A donor with mass ratio 2 in a magnetic field of 1: a lower bound from the local energy, built term by term

An electron moves at distance r from a charge 1 fixed at the origin, and at distance ρ from the z axis. Its mass is 2 along z and 1 across, so throughout, the z terms of ∇² and of products of gradients are divided by 2. A magnetic field of strength 1 is parallel to z. In the symmetric gauge, and with spin left out, it adds 1²/8 times the squared distance from the axis. E is the lowest level with angular momentum 0 about the z axis. In the crystal's effective atomic units
  H = −∇²/2 + V, with V = ρ²/8 − 1/r.
A large variational calculation gives E ≈ −0.478581 (computed), and the continuum starts at 0.5. The task is to prove a lower bound without a basis set.

The configurations are 0 ≤ ρ ≤ r. The lowest state is unique and has no nodes, so it is a function of r and ρ. With Δ = ∇²,
  |∇r|² = 1/2 + ρ²/(2r²), |∇ρ|² = 1, ∇r·∇ρ = ρ/r, Δr = 2/r − ρ²/(2r³), Δρ = 1/ρ.

The local energy of φ = exp(−S) is
  W = Hφ/φ = V + ΔS/2 − |∇S|²/2.
For any state ψ of this form, integration by parts gives ⟨ψ|H − W|ψ⟩ = ∫|∇ψ − ψ∇φ/φ|²/2 ≥ 0, so E ≥ inf W (Barta's inequality). Here S must be finite inside the region. It may have cusps, but no kink across a surface, which would add a delta function to W. W is concave in the coefficients of S, so optimizing them is a convex problem with one constraint for each configuration, and only a few constraints are active. Adding a multiple of f to S changes W at the rate Δf/2 − ∇S·∇f. It can raise the best bound by at most its coefficient times the sum of these rates, weighted by the active constraints' Lagrange multipliers. Limits are for ε → 0⁺. Where W diverges, the constraint is that its leading coefficient is not negative, and the rates are those of that coefficient. The rates use the printed coefficients. Multipliers and optimized values are only computed. The multipliers add up to 1, apart from those where W diverges, and negligible ones are left out. “Proved” means that W ≥ the bound, with its denominators cleared, was verified rigorously for all configurations by Bernstein subdivision. Proved bounds are rounded down, and the gaps and their percentages come from the bounds and E as printed.

Start with S = αr, for which
  W = (α − 1)/r − αρ²/(4r³) − α²/4 − α²ρ²/(4r²) + ρ²/8.
With α = 1.4, E ≥ −0.86 is proved, which leaves a gap of 0.38 to the computed E.
At the optimum, the active constraint is:
  (1) r = 0.54, ρ = 0.54 (perpendicular to the axis): multiplier 1
Constraint (1) lies on r = ρ, where
  W = (3α − 4)/(4ρ) − α²/2 + ρ²/8.

Each new term comes from a scan of simple ones, with constants sized from the variational wave function. Every candidate in turn is added, with all the coefficients roughly optimized, and one is picked by how much of the gap it closes, with a penalty for a long Δf. The other candidates shown are sampled afterwards, favouring those that gain, but leaving out any that beat it or nearly tie. Pairs of the candidates shown are tried too, though some may be skipped. A pair is kept only if it looks clearly better than those tried that include the term picked and have no tiny coefficient. The search also tries dropping a term that it added earlier, or changing any constant in it. These tries are reported only when they are adopted.

Round 1. About 70 candidates are tried for a term βf, including these:
  f = r²/(5 + r²), Δf = 5(25 + r² − 4ρ²)/(5 + r²)³.
  f = ρ⁴/(r³(3 + r)), Δf = 16ρ²/(r³(3 + r)) − 24ρ⁴/(r⁵(3 + r)) + 15ρ⁶/(2r⁷(3 + r)) − 7ρ⁴/(r⁴(3 + r)²) + 7ρ⁶/(2r⁶(3 + r)²) + ρ⁴/(r³(3 + r)³) + ρ⁶/(r⁵(3 + r)³).
  f = ρ³/r², Δf = 9ρ/r² − 13ρ³/r⁴ + 4ρ⁵/r⁶.
  f = ρ³/(3 + r), Δf = 9ρ/(3 + r) − 8ρ³/(r(3 + r)²) + ρ⁵/(2r³(3 + r)²) + ρ⁵/(r²(3 + r)³) + ρ³/(3 + r)³.
With all the coefficients optimized again:
  f | rate at (1) | best β | bound
  r²/(5 + r²) | 0.14 | 0.31 | −0.82
  ρ⁴/(r³(3 + r)) | −0.59 | −0.50 | −0.62
  ρ³/r² | −1.4 | −0.20 | −0.60
  ρ³/(3 + r) | 0.27 | 0.19 | −0.80
Keep ρ³/r², so that S = αr + βρ³/r².
With β = −0.2 and α = 1.47, E ≥ −0.6 is proved, which leaves a gap of 0.12.
At the optimum, the active constraints are:
  (1) r = 0.699, ρ = 0.565 (at 54° to the axis): multiplier 0.71
  (2) r = 0.76, ρ = 0.76 (perpendicular to the axis): multiplier 0.29

Round 2. About 70 candidates are tried for a term γf, including these:
  f = r²/(3 + r), Δf = 5/(3 + r) − 4r/(3 + r)² − 3ρ²/(2r(3 + r)²) + r²/(3 + r)³ + ρ²/(3 + r)³.
  f = ρ²/(3 + ρ), Δf = 4/(3 + ρ) − 5ρ/(3 + ρ)² + 2ρ²/(3 + ρ)³.
  f = ρ²/(r(3 + r)), Δf = 4/(r(3 + r)) − 5ρ²/(r³(3 + r)) + 3ρ⁴/(2r⁵(3 + r)) − 5ρ²/(r²(3 + r)²) + 3ρ⁴/(2r⁴(3 + r)²) + ρ²/(r(3 + r)³) + ρ⁴/(r³(3 + r)³).
  f = rρ²/(5 + r²), Δf = 4r/(5 + r²) + 6ρ²/(r(5 + r²)) − ρ⁴/(2r³(5 + r²)) − 15rρ²/(5 + r²)² − 2ρ⁴/(r(5 + r²)²) + 4r³ρ²/(5 + r²)³ + 4rρ⁴/(5 + r²)³.
  f = rρ²/(3 + r), Δf = 4r/(3 + r) + 6ρ²/(r(3 + r)) − ρ⁴/(2r³(3 + r)) − ρ⁴/(2r²(3 + r)²) − 7ρ²/(3 + r)² + rρ²/(3 + r)³ + ρ⁴/(r(3 + r)³).
  f = ρ³/(3 + r).
  f = r²/(0.5 + r²), Δf = 2(5 + 2r² − 8ρ²)/(1 + 2r²)³.
With all the coefficients optimized again:
  f | rates at (1), (2) | weighted sum | best γ | bound
  r²/(3 + r) | 0.19, 0.066 | 0.15 | 0.11 | −0.584
  ρ²/(3 + ρ) | 0.17, −0.053 | 0.11 | 0.19 | −0.583
  ρ²/(r(3 + r)) | −0.020, −0.29 | −0.098 | −0.41 | −0.567
  rρ²/(5 + r²) | 0.24, 0.17 | 0.22 | 0.22 | −0.563
  rρ²/(3 + r) | 0.36, 0.27 | 0.33 | 0.18 | −0.552
  ρ³/(3 + r) | 0.38, 0.22 | 0.33 | 0.16 | −0.560
  r²/(0.5 + r²) | −0.32, −0.68 | −0.42 | −0.062 | −0.578
Keep rρ²/(3 + r), so that S = αr + βρ³/r² + γrρ²/(3 + r).
With γ = 0.18, β = −0.2 and α = 1.44, E ≥ −0.556 is proved, which leaves a gap of 0.077.
At the optimum, the active constraints are:
  (1) r = 1.14, ρ = 1.14 (perpendicular to the axis): multiplier 0.66
  (2) r = 0.359, ρ = 0.262 (at 47° to the axis): multiplier 0.34

Round 3. About 70 candidates are tried for a term δf, including these:
  f = r²/(0.5 + r²).
  f = ρ³/(0.3 + r), Δf = 9ρ/(0.3 + r) − 8ρ³/(r(0.3 + r)²) + ρ⁵/(2r³(0.3 + r)²) + ρ⁵/(r²(0.3 + r)³) + ρ³/(0.3 + r)³.
  f = ρ⁴/(0.3 + r)², Δf = 16ρ²/(0.3 + r)² − 20ρ⁴/(r(0.3 + r)³) + ρ⁶/(r³(0.3 + r)³) + 3ρ⁶/(r²(0.3 + r)⁴) + 3ρ⁴/(0.3 + r)⁴.
  f = ρ⁴/(r³(1 + r)), Δf = 16ρ²/(r³(1 + r)) − 24ρ⁴/(r⁵(1 + r)) + 15ρ⁶/(2r⁷(1 + r)) − 7ρ⁴/(r⁴(1 + r)²) + 7ρ⁶/(2r⁶(1 + r)²) + ρ⁴/(r³(1 + r)³) + ρ⁶/(r⁵(1 + r)³).
With all the coefficients optimized again:
  f | rates at (1), (2) | weighted sum | best δ | bound
  r²/(0.5 + r²) | −0.551, 1.46 | 0.13 | 0.015 | −0.550
  ρ³/(0.3 + r) | −1.1, 1.2 | −0.32 | −0.032 | −0.544
  ρ⁴/(0.3 + r)² | −0.93, 0.77 | −0.35 | −0.032 | −0.543
  ρ⁴/(r³(1 + r)) | −0.67, 2.3 | 0.34 | 0.094 | −0.534
Keep ρ⁴/(r³(1 + r)), so that S = αr + βρ³/r² + γrρ²/(3 + r) + δρ⁴/(r³(1 + r)).
With δ = 0.09, γ = 0.216, β = −0.28 and α = 1.47, E ≥ −0.535 is proved, which leaves a gap of 0.056.
At the optimum, the active constraints are:
  (1) r = 0.6, ρ = 0.43 (at 46° to the axis): multiplier 0.49
  (2) r = 0.67, ρ = 0.67 (perpendicular to the axis): multiplier 0.41
  (3) r = 2.3, ρ = 2.3 (perpendicular to the axis): multiplier 0.1

Round 4. About 60 candidates are tried for a term ηf, including these:
  f = ρ²/(5 + r²), Δf = 4/(5 + r²) − 13ρ²/(5 + r²)² + 4r²ρ²/(5 + r²)³ + 4ρ⁴/(5 + r²)³.
  f = r²/(3 + r).
  f = r²/(5 + r²).
  f = ρ⁴/(3 + r)², Δf = 16ρ²/(3 + r)² − 20ρ⁴/(r(3 + r)³) + ρ⁶/(r³(3 + r)³) + 3ρ⁶/(r²(3 + r)⁴) + 3ρ⁴/(3 + r)⁴.
  f = ln(1 + r), Δf = 2/(r(1 + r)) − ρ²/(2r³(1 + r)) − 1/(2(1 + r)²) − ρ²/(2r²(1 + r)²).
  f = ρ²/(r(3 + r)).
  f = ρ³/(1 + r)², Δf = 9ρ/(1 + r)² − 16ρ³/(r(1 + r)³) + ρ⁵/(r³(1 + r)³) + 3ρ⁵/(r²(1 + r)⁴) + 3ρ³/(1 + r)⁴.
With all the coefficients optimized again:
  f | rates at (1), (2), (3) | weighted sum | best η | bound
  ρ²/(5 + r²) | 0.20, −0.019, −0.41 | 0.049 | 0.19 | −0.529
  r²/(3 + r) | 0.28, 0.12, −0.91 | 0.095 | 0.29 | −0.514
  r²/(5 + r²) | 0.19, 0.073, −0.36 | 0.087 | 0.31 | −0.520
  ρ⁴/(3 + r)² | 0.083, 0.11, −1.5 | −0.064 | −0.066 | −0.530
  ln(1 + r) | 0.13, −0.29, −0.48 | −0.10 | −0.24 | −0.515
  ρ²/(r(3 + r)) | 0.17, −0.30, −0.21 | −0.061 | −0.29 | −0.523
  ρ³/(1 + r)² | 0.39, 0.016, −1.2 | 0.078 | 0.090 | −0.530
Keep r²/(3 + r), so that S = αr + βρ³/r² + γrρ²/(3 + r) + δρ⁴/(r³(1 + r)) + ηr²/(3 + r).
With η = 0.3, δ = 0.12, γ = 0.157, β = −0.304 and α = 1.389, E ≥ −0.515 is proved, which leaves a gap of 0.036.

In all, S = 1.389r − 0.304ρ³/r² + 0.157rρ²/(3 + r) + 0.12ρ⁴/(r³(1 + r)) + 0.3r²/(3 + r)
gives E ≥ −0.515. The gap is 9.5% of the first one, and 3.7% of the binding energy. Optimized, all the terms give −0.514, and leaving out one that was added earlier would give:
  without ρ³/r²: −0.636
  without rρ²/(3 + r): −0.583
  without ρ⁴/(r³(1 + r)): −0.551